Three-spin clusters in a Heisenberg magnet on an infinite sawtooth chain

Site i has spin sᵢ and spin vector Sᵢ (ħ = 1). H is the sum of h over all shifts of the site numbers by multiples of 2. Enclose the ground-state energy per cell, e₀, for
  (a) h = 2S₁·S₂ + S₁·S₃ + 2S₂·S₃, with all spins 1/2
  (b) h = 4S₁·S₂ + S₁·S₃ + S₂·S₃, with all spins 1/2
  (c) h = 4S₁·S₂ + S₁·S₃ + 2S₂·S₃, with all spins 1/2
  (d) h = 4S₁·S₂ + 5S₁·S₃ + 5S₂·S₃, with all spins 1/2

Bounds are rounded outwards (lower ones down, upper ones up). Percentages come from the rounded numbers as printed.

(a) Giving each term its own lowest eigenvalue, e₀ ≥ −15/4. On the doublets of three spins ½, the swaps 2Sᵢ·Sⱼ + ½ act as reflections in mirrors 60° apart. So a cluster with couplings u, v, w has the levels −(u + v + w)/4 ± R/2, with R² = u² + v² + w² − uv − uw − vw, and a quartet at (u + v + w)/4. Translates of a term count as the same term. Split h into these parts:
  2S₁·S₂ + S₁·S₃ + 2S₂·S₃ has R² = 4 + 1 + 4 − 2 − 4 − 2 = 1, minimum −7/4
So e₀ ≥ −7/4 = −1.75.

For an upper bound, take the state, repeated every two sites, with
  the singlet S₂·S₃ = −3/4
A bond between separate factors of the state gives ⟨Sᵢᶻ⟩⟨Sⱼᶻ⟩. This gives ⟨h⟩ = 2·(−3/4) = −3/2 = −1.5.

Hence −1.75 ≤ e₀ ≤ −1.5, a gap of 17% of the trial energy's depth below the spectrum's mean (at 0). A ring of 12 sites gives −1.619 (uncertified).

(b) Term by term, e₀ ≥ −9/2. Split h into these parts:
  3S₁·S₂ ≥ −9/4
  S₁·S₂ + S₁·S₃ + S₂·S₃ has R² = 1 + 1 + 1 − 1 − 1 − 1 = 0, minimum −3/4
The shared terms add up: 3 + 1 = 4 for S₁·S₂. So e₀ ≥ −3.

For an upper bound, take the state, repeated every two sites, with
  the singlet S₁·S₂ = −3/4
This gives ⟨h⟩ = 4·(−3/4) = −3. The bounds meet, so e₀ = −3.

(c) Term by term, e₀ ≥ −21/4. Split h into these parts:
  4S₁·S₂ + S₁·S₃ + 2S₂·S₃ has R² = 16 + 1 + 4 − 4 − 8 − 2 = 7, minimum −7/4 − √7/2
So e₀ ≥ −7/4 − √7/2 ≥ −3.0729.

For an upper bound, take the state, repeated every two sites, with
  the singlet S₁·S₂ = −3/4
This gives ⟨h⟩ = 4·(−3/4) = −3.

Hence −3.0729 ≤ e₀ ≤ −3, a gap of 2.4% of the trial energy's depth below the spectrum's mean (at 0). A ring of 12 sites gives −3.030.

(d) Term by term, e₀ ≥ −21/2. Split h into these parts:
  4S₁·S₂ + 5S₁·S₃ + 5S₂·S₃ has R² = 16 + 25 + 25 − 20 − 20 − 25 = 1, minimum −4
So e₀ ≥ −4.

For an upper bound, take the state, repeated every two sites, with
  the singlet S₂·S₃ = −3/4
This gives ⟨h⟩ = 5·(−3/4) = −15/4 = −3.75.

Hence −4 ≤ e₀ ≤ −3.75, a gap of 6.7% of the trial energy's depth below the spectrum's mean (at 0). A ring of 12 sites gives −3.789.